An electron in a spherical cavity with a metal wall: local-energy bounds

In effective atomic units, H = −½∇² − 2.5/(25 − r²) acts in the 3D continuum region r < 5, with ψ = 0 at r = 5. The potential is the attraction to the electron's image in the grounded wall. Bound E, the lowest level with ℓ = 0, from both sides. Levels are counted within that sector.

Bounds are rounded outwards (lower ones down, upper ones up). Gaps come from the printed numbers.

Put r = 5x and write the radial function as f(x). On 0 < x < 1,
  Hf = [−(x − x³)f″ − (2 − 2x²)f′ − 5x f]/(50x − 50x³).
The boundary condition is f(1) = 0. If f > 0 inside, E lies between the extremes of the local energy e = Hf/f (Barta). For e to stay finite, f needs f′(0) = 0 and f″(1) = ½f′(1).

For f = a₀ + a₁x + a₂x² + a₃x³ that means a₁ = 0, a₀ + a₁ + a₂ + a₃ = 0 and a₁ − 2a₂ − 9a₃ = 0, so f = 7 − 9x² + 2x³ = (1 − x)(7 + 7x − 2x²). Then e = (19 + 14x)/(350 + 700x + 250x² − 100x³), which is least at x = 1 and greatest at x = 0, so 0.0275 ≤ E ≤ 19/350.

Degree 4 allows:
  f = (1 − x)(9 + 9x − x² − x³) = 9 − 10x² + x⁴,
  f′ = −20x + 4x³,
  f″ = −20 + 12x²,
  (50x − 50x³)·Hf = 15x − 30x³ + 15x⁵,
  e = (3 + 6x + 3x²)/(90 + 180x + 80x² − 20x³ − 10x⁴).
Expand both polynomials in x^j(1 − x)^(4 − j):
j | numerator | denominator | ratio
0 | 3 | 90 | 0.03333
1 | 18 | 540 | 0.03333
2 | 39 | 1160 | 0.03362
3 | 36 | 1040 | 0.03462
4 | 12 | 320 | 0.03750
The denominators are positive, so f has no other zero and e is a weighted mean of the ratios. Rows 0 and 4 prove 0.03333 ≤ E ≤ 0.03750.

Degree 7 does better:
  f = (1 − x)(1776 + 1776x − 216x² − 216x³ + 10x⁴ + 11x⁵ − x⁶) = 1776 − 1992x² + 226x⁴ + x⁵ − 12x⁶ + x⁷,
  f′ = −3984x + 904x³ + 5x⁴ − 72x⁵ + 7x⁶,
  f″ = −3984 + 2712x² + 20x³ − 360x⁴ + 42x⁵,
  (50x − 50x³)·Hf = 3072x − 6512x³ − 30x⁴ + 3894x⁵ − 31x⁶ − 444x⁷ + 51x⁸,
  e = (3072 + 6144x + 2704x² − 766x³ − 342x⁴ + 51x⁵)/(88800 + 177600x + 78000x² − 21600x³ − 10300x⁴ + 1050x⁵ + 500x⁶ − 50x⁷).
Expand both polynomials in x^j(1 − x)^(7 − j):
j | numerator | denominator | ratio
0 | 3072 | 88800 | 0.03459459
1 | 27648 | 799200 | 0.03459459
2 | 104080 | 3008400 | 0.03459646
3 | 212434 | 6140400 | 0.03459612
4 | 254034 | 7343300 | 0.03459398
5 | 178141 | 5149350 | 0.03459485
6 | 67900 | 1962500 | 0.03459873
7 | 10863 | 314000 | 0.03459554
Rows 4 and 6 prove 0.03459398 ≤ E ≤ 0.03459873. Subdivision sharpens that to 0.03459459 ≤ E ≤ 0.03459664, with e least at x = 0.

The next level in the sector is Δ ≈ 0.561 higher. Polynomials fitted to flatten e about a numerical solution's energy, checked exactly, give:
degree | lower | upper | gap/Δ | seconds
5 | 0.03450 | 0.03470 | 3.6e-4 | 0.007
7 | 0.03459545 | 0.03459595 | 8.9e-7 | 0.01

At E ≈ 0.03460 the eigenfunction's series begins 1 − 1.12x² + 0.127x⁴, and f/1776 begins 1 − 1.12x² + 0.127x⁴ + 5.63e-4 x⁵. The printed f of degree 7 has ⟨r⟩ ≈ 2.690, against 2.690 for the eigenfunction (both uncertified). Its bounds are 3.7e-6 Δ apart, while its mean energy agrees with E to 1e-8 Δ.

The sector's lowest level of H + gr² is concave in g, with slope ⟨r²⟩. Local-energy bounds put it above 0.042642 at g = 0.001, above 0.026465 at g = −0.001 and below 0.034596 at g = 0. The two chords give 8.046 ≤ ⟨r²⟩ ≤ 8.131.